A donor with 7 nuclei, in a field

An electron spin 1/2 has H = 200 Sᶻ + Σ A S·I (model values, MHz) with 1 × ³¹P (I = 1/2, A = 50) and 6 × ²⁹Si (I = 1/2, A = 10). Bound the lowest energy E at M = Sᶻ + Σ Iᶻ = −2 and 0.

Bounds are rounded outwards (lower ones down, upper ones up), and the pieces' minima and the coefficients in Hψ/ψ are rounded down. Gains and percentages come from the printed bounds.

A star of bonds has no sign problem, so by Perron–Frobenius each group's total spin K is maximal in the lowest state, K = (1/2, 3). Give each a piece A S·K + βSᶻ − μm, with m = Sᶻ + Kᶻ. These sum to H − μM if Σβ = 200 + μ, and then E ≥ μM + the sum of their minima. Their lower Breit–Rabi levels are −A/4 − μm − ½√(A²(K+½)² + 2Aβm + β²), or AK/2 ± β/2 − μm in the stretched states m = ±(K+½). With μ = 0, β = (151, 49) gives E ≥ −92.032 − 41.475 = −133.507 at every M.

Barta's bound is E ≥ min Hψ/ψ for any ψ > 0, with the off-diagonal elements made negative. View a group as 2K qubits with n up, and take ψ = Π zⁿ. To the diagonal energy, flip-flops add −Σ|A|z(2K − n)/2 with the electron up, and −Σ|A|n/(2z) with it down.

M = −2. The basis state Sᶻ = −1/2, Kᶻ = (1/2, −2) gives E ≤ −(200 + 50×1/2 − 10×2)/2 = −102.5. With μ = −6 the minima are:
  A = 50, β = 110, at m = 0: −12.5 − ½√(50² + 110²) ≥ −72.916
  A = 10, β = 84, at m = −3/2: −2.5 − 9 − ½√(35² − 2520 + 84²) ≥ −49.451
So E ≥ −72.916 − 49.451 + 12 = −110.367. With z = (5.17, 2.31), Hψ/ψ is at least:
  electron up, Σn = 1: −126.05 + 154.25n₁ + 16.55n₂, least at (0, 1): −109.5
  electron down, Σn = 2: −72.5 − 29.836n₁ − 7.165n₂, least at (1, 1): −109.501
So E ≥ −109.501 by Barta. Diagonalizing 4 states certifies [−106.8251, −106.8250], with ⟨Kᶻ⟩ ≈ (0.47, −2.00).

M = 0. The basis state Sᶻ = −1/2, Kᶻ = (1/2, 0) gives E ≤ −(200 + 50×1/2)/2 = −112.5. With μ = −5 the minima are:
  A = 50, β = 112, at m = 0: −12.5 − ½√(50² + 112²) ≥ −73.827
  A = 10, β = 83, at m = −1/2: −2.5 − 2.5 − ½√(35² − 830 + 83²) ≥ −47.674
So E ≥ −73.827 − 47.674 = −121.501. With z = (5.19, 5.19), Hψ/ψ is at least:
  electron up, Σn = 3: −212.95 + 154.75n₁ + 30.95n₂, least at (0, 3): −120.1
  electron down, Σn = 4: −72.5 − 29.817n₁ − 5.964n₂, least at (1, 3): −120.209
So E ≥ −120.209 by Barta. Diagonalizing 4 states certifies [−117.0846, −117.0845], with ⟨Kᶻ⟩ ≈ (0.48, 0.002).

Each bound's distance from the upper end of E's enclosure, relative to that end's gain below the basis state. The last two bounds optimize a log ψ that is quadratic in the n's:
M | gain | pieces | Barta | quadratic, lower | quadratic, upper
−2 | 4.325 | 82% | 62% | −106.8251 (<0.01%) | −106.8250 (<0.01%)
0 | 4.5845 | 96.3% | 68% | −117.0846 (<0.01%) | −117.0845 (<0.01%)